Relaxation rate of a birth–death process with stimulated and spontaneous emission

A count n = 0, 1, 2, … rises by one at rate b(n) = 3(n + 1) (stimulated and spontaneous emission) and falls by one at rate d(n) = 2n + 0.1n(n − 1)(n − 2) (decay + three-body loss). Bound the generator's gap Δ, with no cut-off on n.

Bounds are rounded outwards (lower ones down, upper ones up), and the constant B in Hardy's inequality is rounded up. Percentages come from the printed bounds.

For any observable f, the differences f(n+1) − f(n) decay under a tridiagonal matrix whose row n is −d(n), a(n) = b(n) + d(n+1), −b(n+1). Constants drop out, so its lowest level is Δ. A positive trial vector with successive ratios v(n) gives Chen's Barta-type bound Δ ≥ inf κ(n), κ = a(n) − d(n)/v(n−1) − b(n+1)v(n).
With v = 1, κ = 0.3n² − 0.3n − 1, and runs −1, −1, −0.4, 0.8, 2.6, 5, …. Its least value is at n = 0, and gives no bound.

From π(n+1)/π(n) = b(n)/d(n+1), the equilibrium π runs 0.0505, 0.0758, 0.1137, 0.1550, 0.1789, 0.1677, 0.1258, 0.0755, 0.0365, 0.0144, 0.0047, …, with median 4. Hardy's inequality gives Δ ≥ 1/(4B), where B is the largest product of a tail's probability and the resistance Σ1/(πb) between it and the median. From the unrounded π, the largest on each side are 0.0505 × 10.3 for n ≤ 0 and 0.258 × 0.704 for n ≥ 6. So Δ ≥ 1/(4 × 0.521) ≥ 0.479.

To force κ ≥ x, take p(n) = b(n+1)v(n) from the pivots p(n) = a(n) − x − b(n)d(n)/p(n−1):
n | b | d | a | p at x = 1.65, rounded down | at 1.66, up
0 | 3 | 0 | 5 | 3.35 | 3.34
1 | 6 | 2 | 10 | 4.767 | 4.748
2 | 9 | 4 | 15.6 | 6.398 | 6.358
3 | 12 | 6.6 | 22.4 | 8.371 | 8.284
4 | 15 | 10.4 | 31 | 10.71 | 10.51
5 | 18 | 16 | 42 | 13.45 | 12.94
6 | 21 | 24 | 56 | 16.87 | 15.4
7 | 24 | 35 | 73.6 | 22.15 | 17.4
8 | 27 | 49.6 | 95.4 | 33.28 | 16.78
9 | 30 | 68.4 | 122 | – | −1.948
As p(8) ≥ b(9), continue with v = 1. Then κ(9 + j) − 1.65 ≥ 0.3j² + 5.1j + 18.95 ≥ 0, so Δ ≥ 1.65. The pivot −1.948 shows that a finite block has a level at or below 1.66, so Δ ≤ 1.66.

The same two tests, with x optimized:
pivots kept | tail v | Δ ≥ | Δ ≤ | width over the best upper bound | seconds
2 | 1 | none | 3.23 | – | 0.03
4 | 1 | 0.0473 | 2.11 | 124% | 0.03
6 | 1 | 1.36 | 1.78 | 25% | 0.03
7 | 1 | 1.578 | 1.709 | 7.9% | 0.03
9 | 1 | 1.6531 | 1.6640 | 0.66% | 0.03
11 | 1 | 1.65751 | 1.65809 | 0.035% | 0.04
13 | 1 | 1.65769 | 1.65772 | 0.0018% | 0.04

So 1.65769 ≤ Δ ≤ 1.65772, a width of 0.0018% of the upper bound. Hardy reaches 29% of that bound. The test function n has ⟨b⟩/Var n ≈ 15.276/4.6427, about 1.98 times that bound (uncertified).